A quantum dot of 15 unit cubes in three layers

Layer 1:
· · A B
C D E ·
F · · ·
G · · ·

Layer 2:
· H · ·
I J K ·
L · · ·
· · · ·

Layer 3:
· M · ·
N O · ·
· · · ·
· · · ·

Layers are stacked along z, with x to the right and y up the page. Bound the lowest eigenvalue λ of the continuum −∇² in the union of A to O, with ψ = 0 on its surface. Which shared faces matter most to the lower bound?

Bounds are rounded outwards (lower ones down, upper ones up). Gaps and losses come from the printed bounds.

Enlarging the dot lowers λ, so the enclosing 4×4×3 box gives λ ≥ π²(1/16 + 1/16 + 1/9) ≥ 2.330. The ball of the same volume 15, with a radius just under 1.5300, lies lower too (Faber–Krahn), so λ ≥ π²/1.5300² ≥ 4.216. Along a wall-to-wall chord of length ℓ, the kinetic energy is at least π²/ℓ² per unit probability. Summed over the axis-parallel chords through a point, 1/ℓ² is 1/9 + 1/9 + 1/9 = 1/3 in C; 1/9 + 1/9 + 1/4 = 17/36 in I and J; 1/9 + 1/4 + 1/4 = 11/18 in E and O; 1/9 + 1/9 + 1 = 11/9 in D; 1/9 + 1/4 + 1 = 49/36 in F, K and N; 1/4 + 1/4 + 1 = 3/2 in A, H, L and M; and no less in B and G. So λ ≥ π²/3 ≥ 3.289.

A plane section, which costs at least its own lowest level (certified separately), can replace two of the chords. Each cube then pays for its section and for the chord normal to it.

normal | sections and their lower bounds | a cheapest cube | λ ≥
x | CFGILN 4.48; DHJMO 4.69; AEK 9.58; B 19.73 | C: 4.48 + π²/9 | 5.57
y | CDEIJKNO 2.72; AB, FL, HM 12.33; G 19.73 | C: 2.72 + π²/9 | 3.81
z | HIJKL 7.68; ABCDEFG 8.42; MNO 9.58 | I: 7.68 + π²/9 | 8.77

The inscribed 3×1×2 box CDEIJK gives λ ≤ 49π²/36 ≤ 13.44. A better trial state mixes the normalized ground states of four boxes, each extended by zero: u₁ on CDEIJK (3×1×2, level 13.44), u₂ on CDIJNO (2×1×3, level 13.44), u₃ on CFIL (1×2×2, level 14.81) and u₄ on HJMO (1×2×2, level 14.81). Where they overlap, (∫uᵢuⱼ, ∫∇uᵢ·∇uⱼ) is (0.656, 7.92) for u₁u₂; (0.214, 1.30) for u₁u₃; (0.136, 0.151) for u₁u₄; (0.291, 1.77) for u₂u₃ and u₂u₄. These are rounded to the safe side, and ψ = 7u₁ + 10u₂ + 7u₃ + 8u₄ has ∫ψ² ≥ 477.344 and ∫|∇ψ|² ≤ 5460.202, so λ ≤ 11.44.

Hersch's method gives each shared face its own number p, and adds p∫ψ² over that face to the energy on one side and −p∫ψ² on the other, which changes nothing in total. Each cube then separates into intervals with these Robin coefficients at their ends (∞ at walls), and λ is at least the lowest cube's level. The table gives each interval's two coefficients and its ground state, with rounded constants and coordinates measured within the cube, and adds up the exact levels, each rounded down.

cube | x ends: ground state | y | z | level ≥
A | (∞, 3.3): sin(2.49x) | (−2.7, ∞): sinh(2.67(1−y)) | (∞, ∞): sin(πz) | 6.22 − 7.16 + 9.86 = 8.92
B | (−3.3, ∞): sinh(3.29(1−x)) | (∞, ∞): sin(πy) | (∞, ∞): sin(πz) | −10.83 + 9.86 + 9.86 = 8.89
C | (∞, 0.5): sin(1.84x) | (1.4, ∞): sin(2.15(1−y)) | (∞, −0.7): sin(0.921z) | 3.37 + 4.61 + 0.84 = 8.82
D | (−0.5, 0.4): cosh(0.557(1−x) + 0.90) | (∞, ∞): sin(πy) | (∞, −1.2): sinh(0.790z) | −0.32 + 9.86 − 0.63 = 8.91
E | (−0.4, ∞): sin(1.26(1−x)) | (∞, 2.7): sin(2.41y) | (∞, −0.4): sin(1.26z) | 1.59 + 5.81 + 1.59 = 8.99
F | (∞, ∞): sin(πx) | (3.3, −1.4): sinh(1.32y + 0.42) | (∞, −0.7): sin(0.921z) | 9.86 − 1.74 + 0.84 = 8.96
G | (∞, ∞): sin(πx) | (∞, −3.3): sinh(3.29y) | (∞, ∞): sin(πz) | 9.86 − 10.83 + 9.86 = 8.89
H | (∞, ∞): sin(πx) | (−2.2, ∞): sinh(2.14(1−y)) | (∞, 0.9): sin(1.99z) | 9.86 − 4.58 + 3.97 = 9.25
I | (∞, −0.3): sin(1.35x) | (2.2, ∞): sin(2.33(1−y)) | (0.7, 1.2): cos(1.26z − 0.51) | 1.82 + 5.41 + 1.59 = 8.82
J | (0.3, 2.1): sin(1.26(1−x) + 0.54) | (∞, 2.2): sin(2.33y) | (1.2, 1): cos(1.36z − 0.72) | 1.59 + 5.41 + 1.84 = 8.84
K | (−2.1, ∞): sinh(2.03(1−x)) | (∞, ∞): sin(πy) | (0.4, ∞): sin(1.79(1−z)) | −4.12 + 9.86 + 3.20 = 8.94
L | (∞, ∞): sin(πx) | (∞, −2.2): sinh(2.14y) | (0.7, ∞): sin(1.92(1−z)) | 9.86 − 4.58 + 3.68 = 8.96
M | (∞, ∞): sin(πx) | (−1.4, ∞): sinh(1.14(1−y)) | (−0.9, ∞): sin(0.542(1−z)) | 9.86 − 1.31 + 0.29 = 8.84
N | (∞, −1.1): sinh(0.553x) | (∞, ∞): sin(πy) | (−1.2, ∞): sinh(0.790(1−z)) | −0.31 + 9.86 − 0.63 = 8.92
O | (1.1, ∞): sin(2.06(1−x)) | (∞, 1.4): sin(2.15y) | (−1, ∞): (1−z) | 4.24 + 4.61 = 8.85

Hence λ ≥ 8.82, set by C and I, which beats the planes' 8.77. Subdividing tightens this. Each row below uses the optimal p on its grid for the lower bound, and Rayleigh–Ritz with piecewise triquadratic functions for the upper one. Graded parts grow as 1:3:5 from both ends.

parts per side | numbers p | functions | lower | upper | gap/upper | time
1 | 19 | 39 | 8.90 | 10.47 | 15% | 8 ms
2 equal | 256 | 591 | 9.34 | 10.27 | 9.1% | 30 ms
4 equal | 2464 | 6111 | 9.73 | 10.17 | 4.3% | 0.4 s
4 graded | 2464 | 6111 | 9.83 | 10.15 | 3.2% | 0.5 s
6 graded | 8784 | 22319 | 9.97 | 10.13 | 1.6% | 4.2 s

The undivided cubes give 8.902 with optimal p. Here one face at a time is held at p = 0, a plain Neumann cut, and the others are re-optimized.

face | size of its best p | λ ≥ | loss
H–J | 2.28 | 7.641 | 1.261
I–L | 2.19 | 8.176 | 0.726
J–K | 2.13 | 8.380 | 0.522
D–J | 1.22 | 8.546 | 0.356
J–O | 0.99 | 8.610 | 0.292
M–O | 1.39 | 8.717 | 0.185
I–N | 1.20 | 8.732 | 0.170
C–F | 1.49 | 8.748 | 0.154
N–O | 1.11 | 8.762 | 0.140
A–E | 2.71 | 8.802 | 0.100
C–I | 0.71 | 8.805 | 0.097
I–J | 0.28 | 8.838 | 0.064
H–M | 0.90 | 8.847 | 0.055
C–D | 0.49 | 8.874 | 0.028

No other face costs more than the last row. The largest p, 3.30 at A–B (tied with one other), isn't the most needed: its two cubes hold <0.1% of the best trial state, and those of H–J hold 41%.